Bounds on the addition energy of an open chain of 5 sites in the extended Hubbard model

The five sites have one orbital each, and the four bonds are 1–2–3–4–5. The Hamiltonian is H = −t Σ hᵢⱼ + U Σ nᵢ↑nᵢ↓ + V Σ (nᵢ − 1)(nⱼ − 1), where hᵢⱼ = Σσ (c†ᵢσ cⱼσ + h.c.) hops along a bond. Here t = 1, U = 3 and V = 1 on the bonds, so energies are in units of t.

E(N) is the lowest energy of this finite lattice model with N electrons and any spin. We bound Δ = E(5) + E(3) − 2E(4).

Bounds are rounded outwards (lower ones down, upper ones up). Differences and percentages come from the printed numbers.

The one-electron levels are ±1.732, ±1 and 0, so four free electrons close a shell below a gap of 1.000. Site by site, the frontier orbitals are (0.50, 0.50, 0, −0.50, −0.50) at −1 and (0.58, 0, −0.58, 0, 0.58) at 0. The interaction alone is least for occupations such as 11010, 11110 and 11111, with 3, 4 and 5 electrons.

energy | N = 3 | N = 4 | N = 5 | second difference
free electrons | −4.464 | −5.464 | −5.464 | 1.000
least interaction energy | 0 | 0 | 0 | 0
best determinant found (upper bounds) | −3.547 | −3.934 | −3.147 | 1.174
numerical eigenvector (upper bounds) | −3.730 | −4.303 | −3.480 | 1.396

The numerical eigenvectors have spins 1/2, 0 and 1/2. To prove Δ > 0, lower bounds on E(3) and E(5) must add up to more than 2×(−4.303) = −8.606. For each N we minimize ⟨H⟩ over moments for which ⟨A†B⟩ is a positive semidefinite matrix and ⟨A†(Σnᵢ − N)⟩ = 0, averaging over the symmetry (1↔5, 2↔4), and verify the dual solution in interval arithmetic. For N = 3 and 5 every multiplet has a member with total Sᶻ = ½, so that is fixed too. Operators that lead to an impossible sector are set to annihilate the state. Rung 0 draws A and B from 1, cᵢσ, nᵢ, nᵢ↑nᵢ↓, cᵢ↑cᵢ↓ and the spins Sᵢ, and each later rung adds a family, all together with adjoints, spin-rotated images and i ↔ j.

rung | added | most moments | seconds | E(3) ≥ | E(4) ≥ | E(5) ≥ | Δ ≥ | Δ ≤
0 | – | 81 | 0.09 | −4.671 | −5.738 | −5.465 | −1.530 | 4.266
1 | nᵢ↓cᵢ↑ on the 5 sites | 113 | 0.1 | −4.321 | −4.970 | −4.049 | 0.236 | 2.730
2 | c†c and cc on all 10 pairs (the D, Q and G conditions) | 319 | 0.3 | −3.732 | −4.351 | −3.502 | 1.372 | 1.492
3 | Sᶻᵢcⱼ↑ + S⁻ᵢcⱼ↓ on the 4 bonds | 367 | 0.4 | −3.732 | −4.351 | −3.502 | 1.372 | 1.492
4 | nᵢcⱼ↑ on the 4 bonds | 448 | 0.6 | −3.732 | −4.338 | −3.498 | 1.376 | 1.466
5 | c†ⱼ↓cᵢ↑cᵢ↓ on the 4 bonds | 550 | 0.7 | −3.732 | −4.319 | −3.493 | 1.381 | 1.428
6 | Sᶻᵢcₖ↑ + S⁻ᵢcₖ↓ on the 3 pairs i, k two bonds apart | 635 | 0.9 | −3.732 | −4.313 | −3.491 | 1.383 | 1.416
7 | the spin-½ parts of c†cc, one factor per site, on the 3 connected triples | 893 | 2.3 | −3.731 | −4.306 | −3.483 | 1.392 | 1.402

Rung 1 is the first to prove Δ > 0. By the last, four electrons are favoured over both 3 and 5 for every chemical potential between −4.303 + 3.731 = −0.572 and −3.483 + 4.303 = 0.820. From rung 2 on, the interaction provably widens the free gap of 1.000. Rung 2 shows that the determinants' 1.174 is too low. The last brackets on the three energies are 0.001, 0.003 and 0.003 wide, which makes that on Δ 0.010 wide, or 0.72% of the trial states' |Δ|.

Rung 7 gives these bounds when it is told less about the sector.

rung 7 with | E(3) ≥ | E(4) ≥ | E(5) ≥ | Δ ≥ | Δ ≤
no condition on Sᶻ | −3.735 | −4.306 | −3.489 | 1.382 | 1.402
only ⟨Σnᵢ⟩ = N | −3.736 | −4.306 | −3.491 | 1.379 | 1.402

These are some of the last rung's uncertified moments, with the symmetry-averaged trial states' in brackets.

moment | N = 3 | N = 4 | N = 5
⟨n₁⟩ | 0.420 (0.420) | 0.705 (0.705) | 1.000 (1.000)
⟨n₂⟩ | 0.753 (0.753) | 0.976 (0.976) | 1.000 (1.000)
⟨n₃⟩ | 0.655 (0.655) | 0.639 (0.638) | 1.000 (1.000)
Σ⟨nᵢ↑nᵢ↓⟩ | 0.245 (0.246) | 0.539 (0.540) | 0.714 (0.715)

Around other electron numbers, rung 7 gives:

N | E(N) ≥ | E(N) ≤ | Δ ≥ | trial Δ | Δ ≤
2 | −2.322 | −2.321 | – | – | –
3 | −3.731 | −3.730 | 0.832 | 0.836 | 0.838
4 | −4.306 | −4.303 | 1.392 | 1.396 | 1.402
5 | −3.483 | −3.480 | 1.348 | 1.354 | 1.360
6 | −1.306 | −1.303 | 1.392 | 1.396 | 1.402
7 | 2.269 | 2.270 | 0.832 | 0.836 | 0.838
8 | 6.678 | 6.679 | – | – | –